Anisotropic Rabi model: fifth level of a sector

A doublet (σz = ±1, σ₊ = σ₋† = |↑⟩⟨↓|) couples to an untruncated oscillator a. In units of a's quantum,
H = a†a + 0.25σz + (aσ₊ + a†σ₋) + 0.8(a†σ₊ + aσ₋).
Enclose the fifth-lowest eigenvalue E among the states that H connects to |0,↓⟩ (no quanta).

Bounds are rounded outwards (lower ones down, upper ones up). Gaps come from the printed numbers.

aσ₊ annihilates |0,↓⟩, and a†σ₊ and a†σ₋ alternately generate |0,↓⟩, |1,↑⟩, |2,↓⟩, |3,↑⟩, |4,↓⟩, …. In this chain d(n) = ⟨n|H|n⟩ and β(n) = ⟨n−1|H|n⟩², counting sites from 0.
|2j,↓⟩: d(2j) = 2j − 0.25, β(2j) = 2j.
|2j+1,↑⟩: d(2j+1) = (2j+1) + 0.25 = 2j + 1.25, β(2j+1) = 0.64(2j+1).
Thus d = −0.25, 1.25, 1.75, 3.25, 3.75, 5.25, 5.75, 7.25, … and β = 0, 0.64, 2, 1.92, 4, 3.2, 6, 4.48, ….

For any weight q > 0, a link can lower the energy by at most qψ(n)² + (β/q)ψ(n−1)², by a completed square. So H ≥ diag R, with R(n) = d(n) − q(n) − β(n+1)/q(n+1) and q(0) = 0. For the tail, q(2j) = 0.32(2j) and q(2j+1) = 0.32(2j+1) give
R(2j) = 2j − 0.25 − 0.32(2j) − 2 = 1.36j − 2.25,
R(2j+1) = 2j + 1.25 − 0.32(2j+1) − 3.125 = 1.36j − 2.195.
Beyond site 13, R(n) ≥ R(14) = 7.27 ≥ x = 3.158, so there the pivots of H − x, eliminated inwards by p(n) = d(n) − x − β(n+1)/p(n+1), are at least q(n). From q(14) = 4.48, rounding down:
p(13): 10.092 − 14/4.48 → 6.967
p(12): 8.592 − 8.32/6.967 → 7.397
p(11): 8.092 − 12/7.397 → 6.469
p(10): 6.592 − 7.04/6.469 → 5.503
p(9): 6.092 − 10/5.503 → 4.274
p(8): 4.592 − 5.76/4.274 → 3.244
p(7): 4.092 − 8/3.244 → 1.625
p(6): 2.592 − 4.48/1.625 → −0.165
p(5): 2.092 + 6/0.165 → 38.455
p(4): 0.592 − 3.2/38.455 → 0.508
p(3): 0.092 − 4/0.508 → −7.783
p(2): −1.408 + 1.92/7.783 → −1.162
p(1): −1.908 + 2/1.162 → −0.187
p(0): −3.408 + 0.64/0.187 → 0.014
With four negative pivots, Sylvester's law of inertia allows at most four levels below x, so E ≥ 3.158.

Cutting the chain after site 13 can only raise each level (Ritz). At x = 3.16, rounding up:
p(13): 10.09 → 10.09
p(12): 8.59 − 8.32/10.09 → 7.766
p(11): 8.09 − 12/7.766 → 6.545
p(10): 6.59 − 7.04/6.545 → 5.515
p(9): 6.09 − 10/5.515 → 4.277
p(8): 4.59 − 5.76/4.277 → 3.244
p(7): 4.09 − 8/3.244 → 1.624
p(6): 2.59 − 4.48/1.624 → −0.168
p(5): 2.09 + 6/0.168 → 37.805
p(4): 0.59 − 3.2/37.805 → 0.506
p(3): 0.09 − 4/0.506 → −7.815
p(2): −1.41 + 1.92/7.815 → −1.164
p(1): −1.91 + 2/1.164 → −0.191
p(0): −3.41 + 0.64/0.191 → −0.059
Five are negative, so E < 3.16.

Likewise, with more digits and enough sites to converge, for levels 1 to 6:
level | uncoupled | lower | upper
1 | −0.25 | −0.8434 | −0.8433
2 | 1.25 | 0.0632 | 0.0633
3 | 1.75 | 1.1024 | 1.1025
4 | 3.25 | 2.2915 | 2.2916
5 | 3.75 | 3.1587 | 3.1588
6 | 5.25 | 4.0959 | 4.0960
Levels 4 and 5 stay at least 0.867 apart.

Levels 4 to 6 have the mean spacing D ≈ 0.902. Each row is a separate certificate, whose pivots keep more digits than the worked ones.
last site kept | lower (pivots) | upper (chain cut there) | gap/D | time
4 | 0.52 (tail) | 5.77 | 5.8 | 3 ms
6 | 1.88 (tail) | 3.65 | 2.0 | 3 ms
8 | 3.08 | 3.25 | 0.19 | 4 ms
11 | 3.1552 | 3.1607 | 0.0061 | 4 ms
14 | 3.158779 | 3.158791 | 1.3e-5 | 4 ms
17 | 3.158786589 | 3.158786601 | 1.3e-8 | 4 ms
(tail): set by the least R further out.

The uncertified eigenvector's largest weights are 30% on |2,↓⟩, 20% on |1,↑⟩ and 15% on |4,↓⟩, with ⟨a†a⟩ ≈ 3.81 and ⟨σz⟩ ≈ −0.270.